Entropy of the hard-core lattice gas on the square lattice

The infinite square lattice has a site at each integer (x,y). Bonds join sites that differ by (1,0) or (0,1). Each site holds n = 0 or 1 particles. The Boltzmann weight has a factor (1 − nᵢnⱼ) for each bond. Bound κ = lim Z^(1/N), where Z sums these weights on a rectangle of N sites with free boundaries. The entropy per site is ln κ.

Bounds are rounded outwards (lower ones down, upper ones up). Gaps and percentages come from the printed numbers.

Let λₙ and μₙ be the growth factors of Z per row on an open strip and on a cylinder, with rows of n sites. Building Z column by column instead uses a matrix S that is symmetric, because the weights are mirror symmetric. Rayleigh's principle for S, with half of a strip as trial vector, gives κ^(n−m) ≥ λₙ/λₘ for odd m < n, and tr Sⁿ gives κⁿ ≤ μₙ for even n (Calkin–Wilf).

Each growth factor is the top eigenvalue of a transfer matrix T. Rows equivalent under spatial symmetry form one class. Entry (i, j) sums the weights of all rows of class j that can follow one of class i. Rows that are forbidden, or that nothing can follow, are left out.

Strip of 1, on 0, 1: T = [1 1; 1 0], so λ₁ = (1 + √5)/2 ≈ 1.6180.
Strip of 2, on 00, 01: T = [1 2; 1 1], so λ₂ = 1 + √2 ≈ 2.4142. Closing it changes nothing, so μ₂ = λ₂.
Strip of 3, on 000, 001, 010, 101: T = [1 2 1 1; 1 1 1 0; 1 2 0 1; 1 0 1 0] has the characteristic factor x⁴ − 2x³ − 6x² + 1, so λ₃ ≈ 3.6314.
Cylinder of 3, on 000, 001: T = [1 3; 1 2], so μ₃ = (3 + √13)/2 ≈ 3.3028.
Strip of 4, on 0000, 0001, 0010, 0101, 1001: T = [1 2 2 2 1; 1 1 2 1 0; 1 2 1 1 1; 1 1 1 1 0; 1 0 2 0 0] maps (13, 9, 10, 7, 6) to (71, 49, 54, 39, 33), so 54/10 ≤ λ₄ ≤ 39/7. Numerically, λ₄ ≈ 5.4577.
Cylinder of 4, on 0000, 0001, 0101: T = [1 4 2; 1 3 1; 1 2 1] has the characteristic factor x³ − 5x² − x + 1, so μ₄ ≈ 5.1563.
Strip of 5, on 00000, 00001, 00010, 00100, 00101, 01001, 01010, 10001, 10101: T = [1 2 2 1 2 2 1 1 1; 1 1 2 1 1 1 1 0 0; 1 2 1 1 2 1 0 1 1; 1 2 2 0 0 2 1 1 0; 1 1 2 0 0 1 1 0 0; 1 1 1 1 1 1 0 0 0; 1 2 0 1 2 0 0 1 1; 1 0 2 1 0 0 1 0 0; 1 0 2 0 0 0 1 0 0] maps (23, 16, 18, 17, 12, 12, 14, 11, 9) to (190, 130, 146, 140, 101, 98, 116, 90, 73), so 146/18 ≤ λ₅ ≤ 101/12. Numerically, λ₅ ≈ 8.2033.
Strip of 6, on 000000, 000001, 000010, 000100, 000101, 001001, 001010, 010001, 010010, 010101, 100001, 100101: T = [1 2 2 2 2 2 2 2 1 2 1 2; 1 1 2 2 1 1 2 1 1 1 0 0; 1 2 1 2 2 2 1 1 0 1 1 2; 1 2 2 1 1 1 1 2 1 1 1 1; 1 1 2 1 1 0 1 1 1 1 0 0; 1 1 2 1 0 1 1 1 1 0 0 0; 1 2 1 1 1 1 1 1 0 1 1 1; 1 1 1 2 1 1 1 1 0 1 0 0; 1 2 0 2 2 2 0 0 0 0 1 2; 1 1 1 1 1 0 1 1 0 1 0 0; 1 0 2 2 0 0 2 0 1 0 0 0; 1 0 2 1 0 0 1 0 1 0 0 0] maps (56, 38, 43, 42, 30, 28, 33, 30, 32, 24, 26, 20) to (690, 474, 528, 513, 371, 345, 408, 366, 398, 296, 324, 249), so 366/30 ≤ λ₆ ≤ 474/38. Numerically, λ₆ ≈ 12.330.
Cylinder of 6, on 000000, 000001, 000101, 001001, 010101: T = [1 6 6 3 2; 1 5 4 2 1; 1 4 3 1 1; 1 4 2 2 0; 1 3 3 0 1] maps (44, 33, 26, 24, 21) to (512, 382, 299, 276, 242), so 299/26 ≤ μ₆ ≤ 512/44. Numerically, μ₆ ≈ 11.552.
Cylinder of 8, on 00000000, 00000001, 00000101, 00001001, 00010001, 00010101, 00100101, 01010101: T = [1 8 8 8 4 8 8 2; 1 7 6 6 3 5 5 1; 1 6 5 4 2 4 3 1; 1 6 4 5 2 2 4 0; 1 6 4 4 3 4 2 1; 1 5 4 2 2 4 1 1; 1 5 3 4 1 1 3 0; 1 4 4 0 2 4 0 1] maps (48, 36, 28, 26, 27, 22, 20, 18) to (1248, 933, 728, 684, 707, 572, 525, 464), so 464/18 ≤ μ₈ ≤ 684/26. Numerically, μ₈ ≈ 26.058.

Each eigenvalue lies between a Rayleigh quotient and the largest ratio (Tv)ᵢ/vᵢ of a positive vector (Collatz–Wielandt), and what follows uses those enclosures unrounded, or the exact values. The table skips some odd n, takes the best m, and gives the least gap so far in ln κ over the entropy, Δ ≈ 0.407 per site.
n | m | κ ≥ | κ ≤ | gap/Δ | time
2 | 1 | 1.4920 | 1.5538 | 10% | <0.01 s
3 | 1 | 1.4981 | – | 9.0% | <0.01 s
4 | 3 | 1.5029 | 1.5070 | 0.67% | <0.01 s
5 | 3 | 1.5029 | – | 0.67% | <0.01 s
6 | 5 | 1.50304 | 1.50352 | 0.078% | <0.01 s
8 | 7 | 1.503048 | 1.503117 | 0.011% | <0.01 s
10 | 9 | 1.503048 | 1.503060 | 0.0020% | <0.01 s
12 | 11 | 1.5030480 | 1.5030501 | 0.00034% | 0.04 s
14 | 13 | 1.50304808 | 1.50304843 | 5.7×10⁻⁵% | 0.1 s
15 | 13 | 1.503048082 | – | 5.7×10⁻⁵% | 0.07 s
16 | 15 | 1.503048082 | 1.503048148 | 1.1×10⁻⁵% | 0.5 s

Parity matters here: λ₃/λ₂ = 1.5042 exceeds κ and μ₃^(1/3) = 1.489 is below κ. In ln κ, the row n = 4 lies 0.024% of Δ below the best lower bound and 0.65% above the best upper one, whereas the naive λ₄^(1/4) = 1.528 lies 4.0% above the upper.

Altogether 0.407495100 ≤ ln κ ≤ 0.407495145. Averaging each interaction independently, like Pauling, gives κ ≈ 2 × (3/4)² = 1.1250, whose logarithm lies 71% of Δ below the lower bound.